Error bounds on the spatial extent of HSOH

HSOH is a chain H–S–O–H′ with dihedral angle τ (0° is cis), with z pointing from S to O and H in the yz plane on the +y side. It has S–H = 1.36 Å, S–O = 1.69 Å, O–H′ = 0.97 Å, ∠HSO = 99°, ∠H′OS = 107° and τ = 92°. Ĥ is the Coulomb Hamiltonian of 10 electrons (16 more are frozen) in 8 orbitals: 9a² 10a² 11a² 12a² 13a² of Hartree–Fock (RHF) in cc-pVDZ, and the 3 virtual combinations closest to the STO-3G space. Its rounded integrals define a finite-basis problem, not the continuum one. Energies are in mEh, with totals counted from E(RHF) = −473.520 Eh. The Fock levels are 9a −687 (60% on O), 10a −608 (53% on O), 11a −555 (72% on O), 12a −460 (43% on O), 13a −373 (91% on S), 14a 301 (63% on S), 15a 399 and 16a 556 (60% on H′). Percentages are uncertified weights of orbitals on atoms and, below, of vectors in excitations i → a of the RHF determinant (only the largest are listed).

ψ is the lowest of 1176 ¹A states (in C₁), and A is the spatial extent, Σr² over the 10 active electrons, about the centre of nuclear charge (in a₀²). Operators are projected on these states. Enclose ⟨A⟩ in ψ from the means E, a and standard deviations σ, Δ of Ĥ, A in trial states φ: the normalized Møller–Plesset wavefunctions through a given order. A sharp floor under the second level may be used. Bounds are rounded outwards. Widths are taken from the printed bounds; other table entries, intermediate steps and diagnostics use unrounded values.

As an exception, ratios quoted in the text come from the printed numbers. Bounds on sin θ and the margin after ± are rounded up, and the worst-case cos θ down.

The one-electron matrix of A has the rounded eigenvalues 4.18, 4.87, 5.78, 6.39, 6.49, 7.05, 10.6, 12.34. Filling the unrounded ones from either end with 5 pairs gives A₋ = 55.4 ≤ A ≤ A₊ = 85.8. Shell by shell, RHF gives 2×6.918 (9a) + 2×6.617 (10a) + 2×6.666 (11a) + 2×7.386 (12a) + 2×6.641 (13a) ≈ 68.46. The determinant's Δ² = 2×2.51² (9a → 16a) + 2×1.83² (12a → 15a) + 2×1.73² (10a → 15a) + 2×0.858² (9a → 15a) + 2×0.778² (10a → 14a) + 2×0.699² (13a → 16a) + … ≈ 5.56², and its σ² = 252² is 23% 9a² → 16a², 8.2% 11a² → 14a² and 7.2% 10a 12a → 15a². The second ¹A level (94% 13a → 14a), rounded down, is β = 254. A verified Cholesky factorization of Ĥ − β plus a rank-one term proves that only ψ lies below it (this step needs the whole matrix, and is not timed below).

Write ψ = φ cos θ + χ sin θ, with χ ⊥ φ. Any admixture of levels above β adds to the spread of φ's energy, so (Temple, Eckart) tan θ ≤ σ/(β − E), which for order 1 is 81.67/(254 + 40.2): at worst, sin θ = 0.2675 and cos θ = 0.9635. If B ⪰ 0 has mean b in φ, Cauchy–Schwarz gives ⟨B⟩ ≥ ⟨ψ|B|φ⟩²/b ≥ (b cos θ − Δ sin θ)²/b for a positive bracket (Weinhold). Here a = 68.46 and Δ = 5.251. For B = A − 55.4 the bracket is 13.06×0.9635 − 5.251×0.2675 = 11.18, so ⟨A⟩ ≥ 55.4 + 11.18²/13.06 ≈ 64.9. For B = 85.8 − A the bracket is 17.34×0.9635 − 5.251×0.2675 = 15.30, so ⟨A⟩ ≤ 85.8 − 15.30²/17.34 ≈ 72.3. Without Δ, the bound a ± (A₊ − A₋) sin θ = 68.46 ± 8.14 is 2.2 times as wide.

The same steps for each trial state, with the milliseconds taken to find it, give:
φ | dimension | ms | E | σ | a | Δ | sin θ ≤ | lower | upper
RHF | 1 | <0.1 | 0.0 | 252 | 68.46 | 5.56 | 0.705 | 57.5 | 81.8
order 1 | 136 | 1 | −40.2 | 81.7 | 68.46 | 5.25 | 0.268 | 64.9 | 72.3
order 2 | 901 | 2 | −44.7 | 33.6 | 68.52 | 5.17 | 0.112 | 67.2 | 69.9
order 3 | 1176 | 3 | −45.4 | 15.3 | 68.55 | 5.14 | 0.0509 | 67.9 | 69.2
order 4 | 1176 | 4 | −45.6 | 7.20 | 68.56 | 5.14 | 0.0241 | 68.30 | 68.82
order 6 | 1176 | 7 | −45.6 | 1.68 | 68.57 | 5.13 | 0.00561 | 68.51 | 68.63
order 8 | 1176 | 8 | −45.6 | 0.411 | 68.570 | 5.13 | 0.00138 | 68.555 | 68.584

The RHF value, 68.4551, is first excluded by order 6, and order 8 proves that correlation in this space raises ⟨A⟩ by 0.099 to 0.129 a₀². The width at order 8 is 25% of 0.115, the distance from RHF's 68.455 to the uncertified true 68.570.

Diagonalization (uncertified) gives E₀ = −45.63 and ⟨A⟩ = 68.5699, and locates the slack. For some of the trial states, the table compares the bound on sin θ that an exact E₀ would allow with the true value, and then shows what the error χ is made of and how much it changes ⟨A⟩:
φ | E − E₀ | Eckart's √((E − E₀)/(β − E₀)) | true sin θ | χ | cosine of χ and (A − a)φ | linear term, sin 2θ ⟨χ, Aφ⟩ | ⟨A⟩ − a
order 1 | 5.5 | 0.14 | 0.074 | 63% doubles | 0.16 | 0.12 | 0.11
order 2 | 0.95 | 0.057 | 0.033 | 48% doubles | 0.16 | 0.054 | 0.053
order 3 | 0.19 | 0.026 | 0.015 | 44% singles | 0.15 | 0.023 | 0.023
order 4 | 0.042 | 0.012 | 0.0072 | 46% singles | 0.12 | 0.0091 | 0.0090
order 6 | 0.0022 | 0.0027 | 0.0017 | 47% singles | 0.073 | 0.0012 | 0.0012

At order 2, the bound on sin θ is 3.4 times the truth: it allows for an error only 300 above E₀, while the root-mean-square excitation is 1030.

With order 8's sin θ ≤ 0.00138, other observables are bounded too:
observable | range | RHF | a | Δ | lower | upper
S–O midpoint density, the density of all electrons halfway between those nuclei (in a₀⁻³) | [0.088, 0.22] | 0.1948 | 0.19399 | 0.0334 | 0.19389 | 0.19409
inverse-distance sum at H, Σ1/r over the active electrons, with r measured from the H nucleus (in a₀⁻¹) | [2.43, 5] | 3.4764 | 3.4948 | 0.477 | 3.4934 | 3.4961

Varying S–O, with new orbitals, order 8 gives:
S–O | β − E | σ | sin θ ≤ | range | a | Δ | lower | upper
1.50 Å | 372 | 0.243 | 0.000652 | [50, 79.2] | 62.880 | 4.89 | 62.873 | 62.887
1.69 Å | 300 | 0.411 | 0.00138 | [55.4, 85.8] | 68.570 | 5.13 | 68.555 | 68.584
2.00 Å | 180 | 1.22 | 0.00676 | [65, 99.5] | 79.21 | 5.63 | 79.13 | 79.30
2.30 Å | 100 | 1.64 | 0.0164 | [75.8, 116.6] | 91.20 | 6.08 | 90.99 | 91.41
2.70 Å | 49 | 1.84 | 0.0376 | [92.2, 143.5] | 110.1 | 6.53 | 109.6 | 110.7

So ⟨A⟩ rises at each step from 1.50 Å to 2.70 Å.